The 2sσ level of NBe¹⁰⁺ at R = 2 bohr

An electron in ℝ³ has H = −½Δ − 7/r_A − 4/r_B in atomic units, with A and B fixed 2 apart. In ξ = (r_A+r_B)/2 and η = (r_B−r_A)/2, 2sσ has axial angular momentum m = 0, one node in ξ and no node in η. We enclose the 2sσ eigenvalue E.

Bounds are rounded outwards (lower ones down, upper ones up). Gaps and percentages come from the printed numbers, unless stated otherwise.

At R = 0 the level is the 2s state of charge 11, at −121/8. At large R, 2sσ becomes A's n = 2 parabolic state with n₁ = 1, n₂ = 0, at −49/8. The multipole series −49/8 − 4/R + 12/(7R²) − 24/(49R³) estimates −7.7577, without proof.

With E = −(1/2)p², 2r_Ar_B(H−E) splits into
X = −∂(ξ²−1)∂ + p²(ξ²−1) − 22ξ on ξ > 1 and Y = −∂(1−η²)∂ + p²(1−η²) − 6η on |η| < 1.
Let α be X's second eigenvalue, and β Y's lowest. Both grow with p, and they cancel at the p of 2sσ. So any p and λ with α ≥ λ ≥ −β prove E ≥ −(1/2)p², and the reverse inequalities prove the reverse.

For a lower bound take p = 3.96 and λ = −1.5, and put ν = 22/2p = 25/9 and x = 7.92(ξ−1). Expand in Laguerre functions, f = e^(−x/2) Σ cₖLₖ(x). X is the diagonal 15.84(k+1/2) − ν(ν−1) − 22, plus D†D with D = x d/dx + x/2 − 16/9. D†D is a sum of squares that link neighbouring k. Dropping the squares that reach k ≥ 3 can only lower X + 1.5. It leaves a diagonal tail ≥ 30.0 and this form, exact in the proof and rounded here:
−17.52c₀² − 1.678c₁² + 14.16c₂² + (1.778c₀ + c₁)² + (0.7778c₁ + 2c₂)².
Gaussian elimination, here and below on the exact form, gives the pivots −14.4 (c₀), 0.147 (c₁), 1.68 (c₂). Each negative one counts an eigenvalue under λ, and with one negative pivot, α ≥ −1.5.

On series Σ (2l+1)uₗPₗ(η) of Legendre polynomials, Y − 1.5 has the form Σ [(2l+1)(l²+l−7.5)uₗ² + 6(l+1)(uₗ−uₗ₊₁)² + 15.6816(l+1)(l+2)(uₗ−uₗ₊₂)²/(2l+3)]. Dropping the squares that reach l ≥ 6 leaves a tail ≥ 34.5 and this symmetric 6×6 band matrix:
l | diagonal | to l+1 | to l+2 | pivot
0 | 8.954 | −6 | −10.45 | 8.95
1 | 20.32 | −12 | −18.82 | 16.3
2 | 59.84 | −18 | −26.88 | 25.5
3 | 127.2 | −24 | −34.85 | 42.8
4 | 193.4 | −30 | – | 62.7
5 | 312.3 | – | – | 172
With no negative pivot, β ≥ 1.5 and E ≥ −(1/2)(3.96)² ≥ −7.85.

For an upper bound keep every square, but set the coefficients with k ≥ 3 or l ≥ 6 to zero, which can only raise α and β. At p = 3.93, λ = −1.7 and ν = 1100/393, X + 1.7 gives
−17.48c₀² − 1.755c₁² + 13.96c₂² + (1.799c₀ + c₁)² + (0.7990c₁ + 2c₂)² + (−0.2010c₂)²,
with pivots −14.2 (c₀), 0.110 (c₁), −5.14 (c₂), so α < −1.7. Y − 1.7 gives Σ [(2l+1)(l²+l−7.7)uₗ² + 6(l+1)(uₗ−uₗ₊₁)² + 15.4449(l+1)(l+2)(uₗ−uₗ₊₂)²/(2l+3)], which is about −8.9 at (u₀, u₁, u₂, u₃, u₄, u₅) = (15, 11, 6, 3, 1, 0). So β < 1.7 and E < −7.72.

Keeping N Laguerre and L Legendre terms, and tuning p, gives these bounds on E. The spreads are the distances between the two bounds on α, and on β, at the true p.
N | L | α spread | β spread | lower | upper | gap/(−E) | time
0 | 0 | – | – | −13.0 | none | – | 4 ms
3 | 2 | 0.0003 | 10 | −11.3 | −6.5 | 62% | 6 ms
3 | 4 | 0.0003 | 2 | −8.67 | −7.64 | 13% | 6 ms
3 | 6 | 0.0003 | 0.08 | −7.797 | −7.764 | 0.42% | 6 ms
3 | 8 | 0.0003 | 0.0007 | −7.76701 | −7.76658 | 0.0055% | 6 ms
4 | 10 | 3×10⁻⁶ | 2×10⁻⁶ | −7.7666344 | −7.7666323 | 2.7×10⁻⁵% | 6 ms
5 | 12 | 5×10⁻⁸ | 3×10⁻⁹ | −7.766632669 | −7.766632646 | 3.0×10⁻⁷% | 7 ms
The first row, with no squares, solves 6p + 11/p − 121/p² = 28. With long cuts but one whole group of squares omitted, the bound is −10.4 without p²(1−η²) (34% too low), −8.41 without D†D (8.3% too low) and −8.13 without 6(1−η) (4.7% too low). The estimate −7.7577 was 0.12% too high.

Uncertified, the eigenfunctions of X and Y for 2sσ have ⟨ξ⟩ = 1.391, ⟨ξ²⟩ = 2.034, ⟨η⟩ = 0.868 and ⟨η²⟩ = 0.772. So ⟨1/r_A⟩ = (1.391 + 0.868)/(2.034 − 0.772) = 1.79, ⟨1/r_B⟩ = (1.391 − 0.868)/(2.034 − 0.772) = 0.414. Their unrounded values give ⟨−½Δ⟩ = 6.42 and, by the virial theorem, dE/dR = 0.68.

Changing B's charge at R = 2, cuts that reach a gap of 0.01% before rounding give:
Z_B | p | N | L | E
0 | 3.5 | 2 | 8 | [−6.1253, −6.1249]
1 | 3.6 | 3 | 8 | [−6.5333, −6.5328]
2 | 3.7 | 3 | 8 | [−6.9430, −6.9423]
3 | 3.8 | 3 | 8 | [−7.3542, −7.3536]
4 | 3.9 | 3 | 8 | [−7.7671, −7.7665]
5 | 4.0 | 3 | 8 | [−8.1817, −8.1813]
6 | 4.1 | 3 | 8 | [−8.5984, −8.5979]